Zero-range trimers of two identical ⁸⁸Sr bosons and one ³⁹K atom

Two identical ⁸⁸Sr bosons and one ³⁹K atom are at rest in the continuum, with orbital angular momentum L = 0. Units are such that ħ²/2m = 39/88 and 1. The ⁸⁸Sr–³⁹K and ⁸⁸Sr–⁸⁸Sr pairs have zero-range s-wave forces, which act only while the third particle's wave number q is below Λ = 1. The scattering length is a₁ = −30, −100, −3000, ∞, 1000, 100 or 40 for the first, with a₂ = 200. Enclose the trimers' energies E = −B.

Bounds and ranges are rounded outwards (lower ends down, upper ends up), with λ and each entry of Schur's maximum rounded up. Percentage excesses come from the printed bounds.

Counting levels. Below the dimer threshold, the number of levels under −B equals the number of eigenvalues above 1 of the Skorniakov–Ter-Martirosian kernel K(q, q′) on 0 < q < Λ (Birman–Schwinger). With k = ħ²/2m, a pair ij and its spectator l have kinetic energy κp² + νq², where κ = kᵢ + kⱼ and ν = kₗ + kᵢkⱼ/κ, and d(q) is the pair's inverse scattering amplitude. Passing a particle k from a pair κ to a pair κ′ contributes w/(π sin φ) times the Legendre function Q₀(z) = artanh(1/z), where sin φ = k/√(κκ′) and w counts the exchanges:
⁸⁸Sr–³⁹K has κ = 127/88 and ν ≈ 0.7503, so d₁(q) = √(0.5199q² + (88/127)B) − 1/a₁;
⁸⁸Sr–⁸⁸Sr has κ = 39/44 and ν = 215/176, so d₂(q) = √((215/156)q² + (44/39)B) − 1/a₂;
w = 1 and sin φ ≈ 0.6929 give K₁₁ ≈ 0.4594 Q₀[((127/88)q² + (127/88)q′² + B)/(2qq′)]/√(d₁(q) d₁(q′));
w = √2 and sin φ ≈ 0.3918 give K₁₂ ≈ 1.149 Q₀[((39/44)q² + (127/88)q′² + B)/((39/44)qq′)]/√(d₁(q) d₂(q′)).
K is symmetric, and its other blocks vanish. These decimals are rounded, and everything is calculated from the unrounded κ, ν and sin φ.

Scale invariance. At B = 1/a = 0 and without the cut-off, each block multiplies q^(is − 1/2) by 2w sinh(φs)/[s sin 2φ cosh(πs/2)], with q measured in units of √κ. At s = 0 these form the matrix [1.5323, 1.5795; 1.5795, 0], whose top eigenvalue is at most λ = 2.522. It falls to 1 at s₀ ∈ [1.04713, 1.04714], so when every a is infinite there is an Efimov tower, with energy ratios tending to exp(2π/s₀) ≈ 403.6. Since Q₀ is positive and falls as B grows, Schur's test rules out levels below −B if d(q) ≥ λq√(ν/κ) for all q < Λ. Take a₁ = −100, where the threshold is at B ≈ 2.216×10⁻⁵. The worst q is Λ, so B ≤ max of κ(λΛ√(ν/κ) + 1/a)² − νΛ², that is of 3.97 and 6.58.

Sharper tests. A trace of K² or K⁴ below 1 also excludes levels. For two-sided bounds, K is interpolated at n Gauss points on each of about 6 panels (more at shallower depths). Analyticity bounds the error in the Hilbert–Schmidt norm by a δ ∝ 3⁻ⁿ, and no eigenvalue moves by more. For the lowest level:
test | B ≥ | B ≤ | its excess over the best lower bound | time
Schur's test | – | 6.58 | 15775% | <0.01 s
tr K² < 1 | – | 0.0586 | 41% | 0.07 s
tr K⁴ < 1 | – | 0.042593 | 2.8% | 0.05 s
n = 7, δ ≈ 0.064 | 0.020 | 0.059 | 42% | 0.1 s
n = 10, δ ≈ 0.0024 | 0.0409 | 0.0420 | 1.3% | 0.09 s
n = 14, δ ≈ 2.9×10⁻⁵ | 0.041441 | 0.041456 | 0.018% | 0.1 s
n = 19, δ ≈ 1.2×10⁻⁷ | 0.04144860 | 0.04144875 | 0.00036% | 0.2 s
At that level K's largest eigenvalues in size are about 1.000, −0.396, 0.197, −0.070 and 0.040; all but the 1 are slack in the traces. The leading eigenvector is 72% ⁸⁸Sr–³⁹K and 28% ⁸⁸Sr–⁸⁸Sr. As the depth below threshold shrinks, the three highest eigenvalues rise (uncertified; the trace runs over all, unrounded):
depth | first | second | third | tr K²
4 | 0.0509 | 0.00028 | 2.7×10⁻⁶ | 0.002985
0.4 | 0.4106 | 0.0267 | 0.00220 | 0.1957
0.04 | 1.008 | 0.2010 | 0.0415 | 1.224
0.004 | 1.442 | 0.4886 | 0.1569 | 2.722
0.0004 | 1.682 | 0.7568 | 0.3133 | 4.124
4×10⁻⁶ | 1.828 | 1.021 | 0.5269 | 5.754
4×10⁻⁸ | 1.844 | 1.064 | 0.5657 | 6.084

The spectrum, with n = 19 (14 for the last column) and up to five levels. Depths are measured from the threshold.
a₁ | threshold B | depths of the levels | any other is shallower than
−30 | 2.216×10⁻⁵ | [0.03374, 0.03375] | 2×10⁻⁹
−100 | 2.216×10⁻⁵ | [0.04142, 0.04143]; [8.715×10⁻⁶, 8.717×10⁻⁶] | 2×10⁻⁹
−3000 | 2.216×10⁻⁵ | [0.04485, 0.04486]; [0.0001116, 0.0001117] | 2×10⁻⁹
∞ | 2.216×10⁻⁵ | [0.04497, 0.04498]; [0.0001176, 0.0001177] | 2×10⁻⁹
1000 | 2.216×10⁻⁵ | [0.04534, 0.04535]; [0.0001368, 0.0001369] | 2×10⁻⁹
100 | 0.0001443 | [0.04856, 0.04857]; [0.0002690, 0.0002691] | 1×10⁻⁸
40 | 0.0009020 | [0.05366, 0.05367]; [0.0003103, 0.0003105] | 9×10⁻⁸